Weighted clusters for the spin-1/2 XY model on the octahedral lattice, Δ = 0

Spins 1/2 sit on the infinite octahedral lattice (corner-sharing octahedra, as the anions of a cubic perovskite). Its 3D cell has three sites (A1 to A3), and A2(−1,0,0) is A2 shifted by (−1,0,0) cells. Each cell's twelve bonds are equivalent, with J = 1: A1–A2, A1–A2(−1,0,0), A1–A2(0,0,1), A1–A2(−1,0,1), A1–A3, A1–A3(−1,0,0), A1–A3(0,1,0), A1–A3(−1,1,0), A2–A3, A2–A3(0,1,0), A2–A3(0,0,−1), A2–A3(0,1,−1).
H = Σ J (SˣᵢSˣⱼ + SʸᵢSʸⱼ + Δ SᶻᵢSᶻⱼ) counts each bond once, with Δ = 0 and ħ = 1. Bound the ground-state energy per site, e.

Bounds are rounded outwards (lower ones down, upper ones up), and a tiny safety margin can shift even round values. Unless stated otherwise, gaps and percentages come from the printed numbers.

Let t be the mean of ⟨SˣSˣ + SʸSʸ⟩ over the bonds and z that of ⟨SᶻSᶻ⟩ over the bonds. Then e = 4t. One bond splits by its total Sᶻ, with levels −0.5, 0.5, 0. Term by term, e ≥ −4 × 0.5 = −2.0000.

Any state bounds e from above. These repeat a unit along the given cell vectors, perhaps with commuting or disjoint gates on top, so that interval arithmetic can evaluate them on the infinite lattice.
optimized unit | repeated by | e ≤
three unentangled spins | (1,0,0) (0,1,0) (0,0,1) | −0.5 + 10⁻⁶
three spins with 12 commuting gates exp(−iθSᶻSᶻ), one a bond, in local axes | (1,0,0) (0,1,0) (0,0,1) | −0.5203
one 12-site cluster | (1,1,0) (1,0,−2) (1,−1,0) | −0.5122
one 12-site cluster joined by three 4-site gates | (1,1,0) (1,0,−2) (1,−1,0) | −0.5185

For Anderson's cluster bound, spread one cell's total couplings, 12 for t and 0 for z, over the matching terms in a cluster, to make an operator W. Averaged over its symmetry copies, ⟨W⟩ = 3e in the ground state, so e ≥ λ/3 for its lowest eigenvalue λ. The weights can be tuned, and other terms added with weights that cancel over equivalent places, since neither changes that average. These are six of 48 clusters tried with tuned weights, each the best trade-off of bound and simplicity in its size range, except V, picked as a weaker contrast:
I, a triangle: A1, A2, A3
II, a triangle with four of its 15 neighbours: A1, A2, A3, A1(1,0,0), A3(0,1,0), A1(0,0,−1), A3(0,0,−1)
III, A1 with its eight neighbours: A1, A2, A3, A2(−1,0,0), A2(0,0,1), A3(−1,0,0), A3(0,1,0), A2(−1,0,1), A3(−1,1,0)
IV, A1 with its eight neighbours and two further sites: A1, A2, A3, A2(−1,0,0), A2(0,0,1), A3(−1,0,0), A3(0,1,0), A2(−1,0,1), A3(−1,1,0), A1(1,0,0), A1(−1,0,0)
V, a triangle with six of its 15 neighbours and three further sites: A1, A2, A3, A1(0,−1,0), A1(0,0,−1), A2(−1,0,0), A2(0,−1,0), A3(−1,0,0), A3(0,0,−1), A1(0,−1,−1), A2(−1,−1,0), A3(−1,0,−1)
VI, a square with two of its 18 neighbours and eight further sites: A1, A2, A1(1,0,0), A2(0,0,1), A3, A3(0,1,0), A1(0,1,0), A1(0,−1,0), A2(0,1,0), A2(0,−1,0), A1(1,1,0), A1(1,−1,0), A2(0,1,1), A2(0,−1,1)

The table has certified lower bounds on e, with the number of free weights in brackets. The gap is from a row's best bound to the best trial state's energy, relative to that energy's magnitude, 0.5203.
cluster | sites | bonds | equal weights | tuned weights | added pair terms | added four-site terms | gap | seconds
I | 3 | 3 | −0.6667 | none free | none free | not run | 28% | <0.1
II | 7 | 11 | −0.7042 | −0.6055 (12) | −0.6055 (14) | −0.5904 (94) | 13% | 0.5
III | 9 | 16 | −0.7182 | −0.5782 (2) | none free | −0.5774 (3) | 11% | 1
IV | 11 | 24 | −0.6139 | −0.5704 (4) | −0.5661 (6) | −0.5587 (28) | 7.4% | 5
V | 12 | 24 | −0.6175 | none free | none free | none free | 19% | 0.7
VI | 14 | 28 | −0.6947 | −0.5685 (6) | −0.5586 (10) | not run | 7.4% | 7
On VI, tuned weights close 72% of the gap from −0.6947 and added pair terms 5.7%. The 11 sites of IV beat the 12 of V by 0.0588.

Number the sites of IV from 1 to 11. Each row's terms share its weight evenly.
for | terms | equal weight | mean in a ground state of that W | tuned weight
t | 1–2, 1–3, 1–4, 1–5, 1–6, 1–7, 1–8, 1–9 | 4 | −0.128 | 6.9
t | 2–3, 2–7, 3–5, 4–6, 4–9, 5–7, 6–8, 8–9 | 4 | −0.172 | 3.6
t | 2–10, 3–10, 4–11, 5–10, 6–11, 7–10, 8–11, 9–11 | 4 | −0.160 | 1.5
z | 1–2, 1–3, 1–4, 1–5, 1–6, 1–7, 1–8, 1–9 | 0 | −0.039 | 1.6
z | 2–3, 2–7, 3–5, 4–6, 4–9, 5–7, 6–8, 8–9 | 0 | −0.078 | −1.1
z | 2–10, 3–10, 4–11, 5–10, 6–11, 7–10, 8–11, 9–11 | 0 | −0.080 | −0.5
Equal weights let t be −0.172 on 2–3 but −0.128 on the equivalent 1–2. Tuning gives these two terms the weights 0.45 and 0.86, and both means become −0.143 in a mixture of the tuned W's lowest states. For total Sᶻ = 1/2, 3/2, 5/2, 7/2, 9/2, W's lowest levels are −1.7119, −1.7112, −1.6851, −1.6230, −1.5328, and no other sector goes below the least of them. With these rounded weights, interval Cholesky factorization proves W ≥ −1.7119, so e ≥ −0.5707. The table's −0.5704 comes from a separate certificate, with the weights tuned to seven decimals.

That optimum still tells apart operators that the lattice makes equivalent. Added terms equalize the sets (a) and (b) in turn.
set | added terms | mean just before its turn | weight
(a) | SˣSˣ + SʸSʸ on 1–10, 1–11 | 0.187 | −0.83
(a) | SˣSˣ + SʸSʸ on 2–5, 3–7, 4–8, 6–9 | 0.240 | 0.83
(b) | Sᶻ₁Sᶻ₁₀, Sᶻ₁Sᶻ₁₁ | 0.024 | −0.76
(b) | Sᶻ₂Sᶻ₅, Sᶻ₃Sᶻ₇, Sᶻ₄Sᶻ₈, Sᶻ₆Sᶻ₉ | 0.043 | 0.76
The six earlier weights are now 7.1, 3.61, 1.29, 2.28, −1.37, −0.91. With this rounding, W ≥ −1.6988, so e ≥ −0.5663, a gain of 0.0044. With unrounded weights, the two steps bring 46% and 54% of the gain. The table's −0.5661 comes from a separate certificate, with the weights tuned to seven decimals.

The best lower bound is the table's entry for VI with added pair terms, whose certificate isn't printed. So −0.5586 ≤ e ≤ −0.5203, which is 0.0203 to 0.0586 below the unentangled state's −0.5. Diagonalizing 12 sites with periods (1,1,1) (1,1,−1) (1,−1,1) gives an uncertified −0.5526.
uncertified mean | optimum of cluster VI | best trial state | difference × coefficient in e
t | −0.1396 | −0.1301 | 0.0380
z | −0.0412 | −0.0183 | 0.0000
The last column adds up to 0.0380, which differs from cluster VI's gap of 0.0383 owing to rounding.

Retuning cluster IV, without added terms, at other values of Δ gives these bounds, beside its uncertified means:
Δ | e ≥ | t | z
−0.6 | −0.6001 | 0.00 | 0.25
−0.4 | −0.5113 | −0.14 | −0.03
−0.2 | −0.5390 | −0.14 | −0.04
0.2 | −0.6084 | −0.14 | −0.05
0.4 | −0.6521 | −0.14 | −0.06
0.8 | −0.7484 | −0.14 | −0.06
Used as a trial state at another Δ, the original ground state has energy e + (4z)(Δ), which can't be below that row's bound. Since e ≤ −0.5203, Δ = 0.8 gives z ≥ (−0.7484 + 0.5203)/3.2 ≥ −0.072 and Δ = −0.4 gives z ≤ (−0.5113 + 0.5203)/(−1.6) ≤ −0.005.